Weighted clusters for the spin-1/2 Heisenberg model on the kagome lattice with centred triangles, J = (1, 0.4)

Spins 1/2 sit on the infinite kagome lattice with centred triangles. Its 2D cell has five sites (A1 to A3, B1, B2), and A2(0,1) is A2 shifted by (0,1) cells. Each cell's twelve bonds form two symmetry classes:
class 1, J₁ = 1: A1–A2, A1–A2(0,1), A1–A3, A1–A3(−1,1), A2–A3, A2–A3(−1,0) (making a connected net)
class 2, J₂ = 0.4: A1–B1, A1–B2(0,1), A2–B1, A2–B2, A3–B1, A3–B2(1,0) (spokes, making a connected net)
H = Σ J Sᵢ·Sⱼ counts each bond once, with ħ = 1. Bound the ground-state energy per site, e.

Bounds are rounded outwards (lower ones down, upper ones up), and a tiny safety margin can shift even round values. Gaps and percentages come from the printed numbers.

Let c₁, c₂ be the means of ⟨S·S⟩ over each class. Then e = 1.2 c₁ + 0.48 c₂. Adding angular momenta shows 3c₁ ≥ −3/4 on a triangle (A1, A2, A3) and c₁ + 2c₂ ≥ −3/4 on a triangle (A1, A3, B1). Multiplying by 0.32 and 0.24 and summing gives e ≥ −0.4200.

Any state bounds e from above. These repeat a unit along the given cell vectors, perhaps with commuting or disjoint gates on top, so that interval arithmetic can evaluate them on the infinite lattice.
optimized unit | repeated by | e ≤
five unentangled spins | (1,0) (0,1) | −0.1579
five spins with 12 commuting gates exp(−iθSᶻSᶻ), one a bond, in local axes | (1,0) (0,1) | −0.2520
one 15-site cluster | (1,1) (1,−2) | −0.2660
one 16-site and four 1-site clusters joined by four 4-site gates | (2,−2) (1,1) | −0.2799

For Anderson's cluster bound, spread one cell's total couplings, 6 for c₁ and 2.4 for c₂, over the matching terms in a cluster, to make an operator W. Averaged over its symmetry copies, ⟨W⟩ = 5e in the ground state, so e ≥ λ/5 for its lowest eigenvalue λ. The weights can be tuned, and other terms added with weights that cancel over equivalent places, since neither changes that average. These are five of 45 clusters tried with tuned weights, each the best trade-off of bound and simplicity in its size range, except IV, picked as a weaker contrast:
I, A1 with four of its six neighbours: A1, B1, A2, A3, A2(0,1)
II, A1 with its six neighbours: A1, B1, B2(0,1), A2, A3, A2(0,1), A3(−1,1)
III, B1 with its three neighbours and seven further sites: B1, A1, A2, A3, B2, B2(1,0), A2(1,0), A3(−1,0), A1(0,−1), A1(1,−1), B2(0,1)
IV, a class-1 triangle with nine of its ten neighbours: A1, A2, A3, B2, B2(1,0), B2(0,1), A1(0,−1), A2(1,0), A2(0,1), A3(−1,0), A1(1,−1), A3(−1,1)
V, B1 with its three neighbours and nine further sites: B1, A1, A2, A3, B2, B2(1,0), B2(0,1), A1(0,−1), A2(1,0), A2(0,1), A3(−1,0), A1(1,−1), A3(−1,1)

The table has certified lower bounds on e, with the number of free weights in brackets. The gap is from a row's best bound to the best trial state's energy, relative to that energy's magnitude, 0.2799.
cluster | sites | bonds by class | equal weights | tuned weights | added pair terms | added four-site terms | gap | seconds
I | 5 | 4+3 | −0.4701 | −0.3975 (5) | none free | −0.3973 (7) | 42% | <0.1
II | 7 | 6+6 | −0.3801 | −0.3318 (2) | none free | −0.3313 (3) | 18% | <0.1
III | 11 | 9+10 | −0.3786 | −0.3255 (9) | −0.3248 (19) | not run | 16% | 0.4
IV | 12 | 12+9 | −0.3837 | −0.3548 (3) | none free | −0.3483 (7) | 24% | 0.4
V | 13 | 12+12 | −0.3666 | −0.3221 (4) | −0.3221 (5) | −0.3205 (29) | 15% | 5
On V, tuned weights close 51% of the gap from −0.3666, added pair terms none and added four-site terms 1.8%. The 11 sites of III beat the 12 of IV by 0.0235.

Number the sites of V from 1 to 13. Each row's terms share its weight evenly.
for | terms | equal weight | mean in a ground state of that W | tuned weight
c₁ | 2–3, 2–4, 3–4 | 1.5 | −0.213 | 2.937
c₁ | 2–10, 2–13, 3–8, 3–11, 4–9, 4–12 | 3 | 0.000 | 2.497
c₁ | 8–11, 9–12, 10–13 | 1.5 | −0.750 | 0.566
c₂ | 1–2, 1–3, 1–4 | 0.6 | −0.117 | 1.254
c₂ | 2–7, 3–5, 4–6 | 0.6 | −0.531 | 0.723
c₂ | 5–8, 5–11, 6–9, 6–12, 7–10, 7–13 | 1.2 | 0.000 | 0.423
Equal weights let c₁ be −0.750 on 8–11 but 0.000 on the equivalent 2–10. Tuning gives these two terms the weights 0.19 and 0.42, and both means become −0.212 in a mixture of the tuned W's lowest states. For total Sᶻ = 1/2, 3/2, 5/2, 7/2, 9/2, W's lowest levels are −1.6101, −1.6099, −1.5992, −1.5343, −1.1513, and no other sector goes below the least of them. With these rounded weights, interval Cholesky factorization proves W ≥ −1.6102, so e ≥ −0.3221.

The best lower bound is the table's entry for V with added four-site terms, whose certificate isn't printed. So −0.3205 ≤ e ≤ −0.2799, which is 0.1220 to 0.1626 below the unentangled state's −0.1579. Diagonalizing 20 sites with periods (2,−2) (1,1) gives an uncertified −0.3048.
uncertified mean | optimum of cluster V | best trial state | difference × coefficient in e
c₁ | −0.2106 | −0.1853 | 0.0304
c₂ | −0.1411 | −0.1200 | 0.0101
The last column adds up to 0.0405, which differs from cluster V's gap of 0.0406 owing to rounding.

Retuning cluster V, without added terms, at other values of J₂ gives these bounds, beside its uncertified means:
J₂ | e ≥ | c₁ | c₂
−0.2 | −0.2942 | −0.23 | 0.06
0 | −0.2839 | −0.24 | −0.002
0.2 | −0.2947 | −0.23 | −0.08
0.6 | −0.3595 | −0.20 | −0.17
0.8 | −0.4042 | −0.18 | −0.20
1.2 | −0.5141 | −0.12 | −0.25
Used as a trial state at another J₂, the original ground state has energy e + (1.2 c₂)(J₂ − 0.4), which can't be below that row's bound. Since e ≤ −0.2799, J₂ = 1.2 gives c₂ ≥ (−0.5141 + 0.2799)/0.96 ≥ −0.244 and J₂ = 0 gives c₂ ≤ (−0.2839 + 0.2799)/(−0.48) ≤ 0.009.